A trapped particle with a non-parabolic dispersion

(a) A particle on the line has the energy K + x², with ħ = 1 and K = p⁶ − p⁴/4 − p/2, where p is its momentum. Enclose its lowest level, written E₀.
(b) As in (a), with K = p⁶ − p⁴/2 − p/2.
(c) As in (a), with K = p⁶ − 4p⁴ − p/2.

Bounds are rounded outwards (lower ones down, upper ones up). Gaps and percentages come from the rounded numbers as printed.

(a) In momentum space the trap acts as the kinetic energy and K as the potential. Renaming p as x gives H = −d²/dx² + V. Here V = x⁶ − x⁴/4 − x/2.

For real W(x), integrating ‖ψ′ + Wψ‖² by parts gives H = A†A + U, with A = d/dx + W and U = V + W′ − W². As A†A ≥ 0, E₀ ≥ inf U, and a number lies under U if the difference can be written with no negative term.

With W = ax, U = x⁶ − x⁴/4 − a²x² − x/2 + a, and inf U is largest near a = 0.779. For W = x/2,
  W′ = 1/2 and W² = x²/4
  U = x⁶ − x⁴/4 − x²/4 − x/2 + 1/2
  U − 1/16 = x⁶ − x⁴/4 − x²/4 − x/2 + 7/16 = (x − 3/4)²[x²(x + 3/4)² + (7/8)(x + 3/4)² + 487/2176] + (845/4352)(x − 11/26)² ≥ 0
so E₀ ≥ 1/16 > 0.06.

With W = bx³ + ax, U = (1 − b²)x⁶ − (2ab + 1/4)x⁴ + (3b − a²)x² − x/2 + a, and inf U is largest near a = 0.850 and b = 0.664. For W = 2x³/3 + 5x/6,
  W′ = 2x² + 5/6 and W² = 4x⁶/9 + 10x⁴/9 + 25x²/36
  U = 5x⁶/9 − 49x⁴/36 + 47x²/36 − x/2 + 5/6
  U − 39/50 = 5x⁶/9 − 49x⁴/36 + 47x²/36 − x/2 + 4/75 = (x − 1/5)²[(5/9)(x² + x/5 − 13/10)² + (23/180)(x − 107/115)² + 6171/92000] + (361/12000)(x − 51/95)² ≥ 0
so E₀ ≥ 39/50 = 0.78.

Upper bound. The mean energy of any trial state is at least E₀. Take ψ = φ = e^(−5x²/6), so that ψ′/φ = −5x/3. Averaging over the normalized φ², x is Gaussian with mean 0 and variance 3/10, so ⟨x⟩ = 0, ⟨x²⟩ = 3/10, ⟨x⁴⟩ = 27/100 and ⟨x⁶⟩ = 81/200. Then
  kinetic = ⟨25x²/9⟩ = 5/6
  potential = ⟨x⁶ − x⁴/4 − x/2⟩ = 81/200 − 27/400 = 27/80
and E₀ ≤ 5/6 + 27/80 = 281/240 < 1.18.

So 0.78 ≤ E₀ ≤ 1.18, a gap of 30% of the zero-point energy (1.35). Numerically (uncertified) E₀ ≈ 1.055. On the same scale the lower bounds 0.06 and 0.78 miss it by 74% and 20%, and the upper by 9.3%.

(b) Here V = x⁶ − x⁴/2 − x/2.

With W = ax, U = x⁶ − x⁴/2 − a²x² − x/2 + a, and inf U is largest near a = 0.707. For W = 2x/3,
  W′ = 2/3 and W² = 4x²/9
  U = x⁶ − x⁴/2 − 4x²/9 − x/2 + 2/3
  U − 1/40 = x⁶ − x⁴/2 − 4x²/9 − x/2 + 77/120 = (x − 5/6)²[x²(x + 5/6)² + (8/9)(x + 5/6)² + 2279/7506] + (85/20016)(x + 32/45)² ≥ 0
so E₀ ≥ 1/40 > 0.02.

With W = bx³ + ax, U = (1 − b²)x⁶ − (2ab + 1/2)x⁴ + (3b − a²)x² − x/2 + a, and inf U is largest near a = 0.761 and b = 0.642. For W = 3x³/5 + 3x/4,
  W′ = 9x²/5 + 3/4 and W² = 9x⁶/25 + 9x⁴/10 + 9x²/16
  U = 16x⁶/25 − 7x⁴/5 + 99x²/80 − x/2 + 3/4
  U − 2/3 = 16x⁶/25 − 7x⁴/5 + 99x²/80 − x/2 + 1/12 = (x − 1)²[(16/25)(x² + x − 1/6)² + (7/75)(x − 1/7)² + 12809/459900] + (5547/29200)(x − 56/129)² ≥ 0
so E₀ ≥ 2/3 > 0.66.

Upper bound. Take ψ = φ = e^(−5x²/6), so that ψ′/φ = −5x/3. Averaging over the normalized φ², x is Gaussian with mean 0 and variance 3/10, so ⟨x⟩ = 0, ⟨x²⟩ = 3/10, ⟨x⁴⟩ = 27/100 and ⟨x⁶⟩ = 81/200. Then
  kinetic = ⟨25x²/9⟩ = 5/6
  potential = ⟨x⁶ − x⁴/2 − x/2⟩ = 81/200 − 27/200 = 27/100
and E₀ ≤ 5/6 + 27/100 = 331/300 < 1.11.

So 0.66 ≤ E₀ ≤ 1.11, a gap of 34% of the zero-point energy (1.34). Numerically (uncertified) E₀ ≈ 0.984. On the same scale the lower bounds 0.02 and 0.66 miss it by 72% and 24%, and the upper by 9.4%.

(c) Here V = x⁶ − 4x⁴ − x/2.

With W = ax³, U = (1 − a²)x⁶ − 4x⁴ + 3ax² − x/2, and inf U is largest near a = 0.202. For W = x³/4,
  W′ = 3x²/4 and W² = x⁶/16
  U = 15x⁶/16 − 4x⁴ + 3x²/4 − x/2
  U + 39/4 = 15x⁶/16 − 4x⁴ + 3x²/4 − x/2 + 39/4 = (x − 5/3)²[(x + 5/3)²(15x²/16 + 29/24) + 173/1128] + (57/752)(x + 2/27)² ≥ 0
so E₀ ≥ −39/4 = −9.75.

With W = bx³ + ax, U = (1 − b²)x⁶ − (2ab + 4)x⁴ + (3b − a²)x² − x/2 + a, and inf U is largest near a = −2.21 and b = 1.00. For W = x³ − 9x/4,
  W′ = 3x² − 9/4 and W² = x⁶ − 9x⁴/2 + 81x²/16
  U = x⁴/2 − 33x²/16 − x/2 − 9/4
  U + 41/8 = x⁴/2 − 33x²/16 − x/2 + 23/8 = (1/2)(x² − 9/4)² + (3/16)(x − 4/3)² + 1/96 ≥ 0
so E₀ ≥ −41/8 > −5.13.

Upper bound. Take ψ = φ = e^(−3(x − 3/2)²), so that ψ′/φ = 9 − 6x. Averaging over the normalized φ², x is Gaussian with mean 3/2 and variance 1/12, so ⟨x⟩ = 3/2, ⟨x²⟩ = 7/3, ⟨x⁴⟩ = 149/24 and ⟨x⁶⟩ = 1327/72. Then
  kinetic = ⟨36x² − 108x + 81⟩ = 84 − 162 + 81 = 3
  potential = ⟨x⁶ − 4x⁴ − x/2⟩ = 1327/72 − 149/6 − 3/4 = −515/72
and E₀ ≤ 3 − 515/72 = −299/72 < −4.15.

So −5.13 ≤ E₀ ≤ −4.15, a gap of 17% of the zero-point energy (5.76). Numerically (uncertified) E₀ ≈ −4.539. On the same scale the lower bounds −9.75 and −5.13 miss it by 90% and 10%, and the upper by 6.8%.